Temple's bound with a proved gap for a 10-site piece of the triangular lattice in the Hubbard model

The sites, with one orbital each, lie on a triangular grid:

               1
 2   3   4   5
   6       7   8
     9  10

The 13 nearest-neighbour bonds are 2–3–4–5, 7–8, 9–10, 1–5, 2–6, 3–6, 4–7, 5–7, 5–8, 6–9 and 7–10. The Hamiltonian is H = −t Σ hᵢⱼ + U Σ nᵢ↑nᵢ↓, where hᵢⱼ = Σσ (c†ᵢσ cⱼσ + h.c.) hops along a bond. Here t = −1 and U = 1, so energies are in units of |t|.

With six electrons and total spin 1, this finite lattice model has 6,930 multiplets, with energies E₀ ≤ E₁ ≤ …. We bound E₀ from both sides, using only products of the Hamiltonian with vectors.

Bounds are rounded outwards: lower ones (including Temple's ρ) down, and upper ones (the mean energies) up. Differences and percentages come from the printed numbers.

Temple's inequality says that a state with mean energy m and variance σ² gives E₀ ≥ m − σ²/(ρ − m), provided that m < ρ ≤ E₁. It follows from ⟨(H − E₀)(H − ρ)⟩ ≥ 0. A Ritz value for E₁ is an upper bound, so it can't serve as ρ. But the repulsion is positive, so no level Eⱼ falls as U grows, and at U = 0 all are known. The one-electron levels are −2.1334, −1.7651, −1.3666, −1.1325, −0.4586, 0.1125, 0.4330, 1.2065, 2.1708 and 2.9334. Listing their occupations from the lowest up, the free triplets begin:

level | occupations | energy
E₀ | 2211 | −10.2961
E₁ | 2121 | −9.8976
E₂ | 2112 | −9.6635
E₃ | 22101 | −9.6222
E₄ | 1221 | −9.5293
E₅ | 22011 | −9.3881
E₆ | 1212 | −9.2952

The free E₁ gives ρ = −9.898, but at U = 1 the best trial state has m = −9.556188, which is above it. So start from E₆ ≥ −9.296 and raise U in steps, with the start and the steps planned from the numerical low spectrum up to the final U. Eⱼ ≥ x means that at most j levels lie below x, so finding i of them in a window under x leaves at most j − i below the window, there and at all larger U. Residuals verify each value to 10⁻⁴ (0.2 s in all, without the planning).

U | known | eigenvalues found below that | conclusion
0.1 | E₆ ≥ −9.296 | −9.3062 | E₅ ≥ −9.307
0.25 | E₅ ≥ −9.307 | −9.3196 | E₄ ≥ −9.320
0.35 | E₄ ≥ −9.320 | −9.3393, −9.3718 | E₂ ≥ −9.372
0.65 | E₂ ≥ −9.372 | −9.3810 | E₁ ≥ −9.382

So ρ = −9.382 is valid at U = 1, whereas such a chain from E₄ or E₅ is estimated to end near −9.61 or −9.49. The trial states are Lanczos vectors grown from the free ground triplet, which has Σ⟨nᵢ↑nᵢ↓⟩ = 0.0278 + 0.0150 + 0.0945 + 0.0994 + 0.2284 + 0.0691 + 0.1414 + 0.0392 + 0.0616 + 0.0679 = 0.8443, and so m ≈ −10.2961 + 1×0.8443. The tridiagonal matrix begins with −9.45, −3.77, −3.19, −1.56, 0.37 on its diagonal and 0.68, 2.45, 3.18, 4.43 beside it. Lehmann's bound is Temple's for the vector of the same Krylov space that makes it highest. Widths are shares of the 0.105 that m gains in all.

Lanczos steps | m ≥ E₀ | σ² | ρ − m | Temple | width | Lehmann | width
0 | −9.4514 | 0.460 | 0.0694 | −16.1 | 6332% | −16.1 | 6332%
1 | −9.531 | 0.0817 | 0.149 | −10.08 | 523% | −10.01 | 456%
2 | −9.5464 | 0.0287 | 0.1644 | −9.73 | 175% | −9.68 | 127%
3 | −9.551 | 0.0151 | 0.169 | −9.641 | 86% | −9.602 | 49%
4 | −9.553 | 0.00705 | 0.171 | −9.595 | 40% | −9.576 | 22%
6 | −9.5552 | 0.00251 | 0.1732 | −9.570 | 14% | −9.5614 | 5.9%
8 | −9.5559 | 0.000722 | 0.1739 | −9.5601 | 4.0% | −9.5578 | 1.8%
10 | −9.55607 | 0.000278 | 0.17407 | −9.5577 | 1.6% | −9.55666 | 0.56%
12 | −9.55614 | 0.000109 | 0.17414 | −9.55677 | 0.60% | −9.55636 | 0.21%
15 | −9.556179 | 0.0000295 | 0.174179 | −9.55635 | 0.16% | −9.556233 | 0.051%
20 | −9.556188 | 0.0000013 | 0.174188 | −9.556196 | 0.0076% | −9.556192 | 0.0038%

Taking E₀ ≈ −9.556188, after two steps the upper bound is off by 0.0098 and Temple's by 0.17. The inequality allows the admixed states to sit at ρ, 0.174 above E₀, while their typical excitation energy σ²/(m − E₀) is 0.0287/0.0098 ≈ 2.9. The numerical E₁ ≈ −9.141 in place of ρ would narrow Temple's last bracket by a factor of 2.38. Temple's last bound is −9.556196, and Lehmann's best gives −9.556192 ≤ E₀ ≤ −9.556188. This triplet is nondegenerate, with the next at least 0.174188 higher.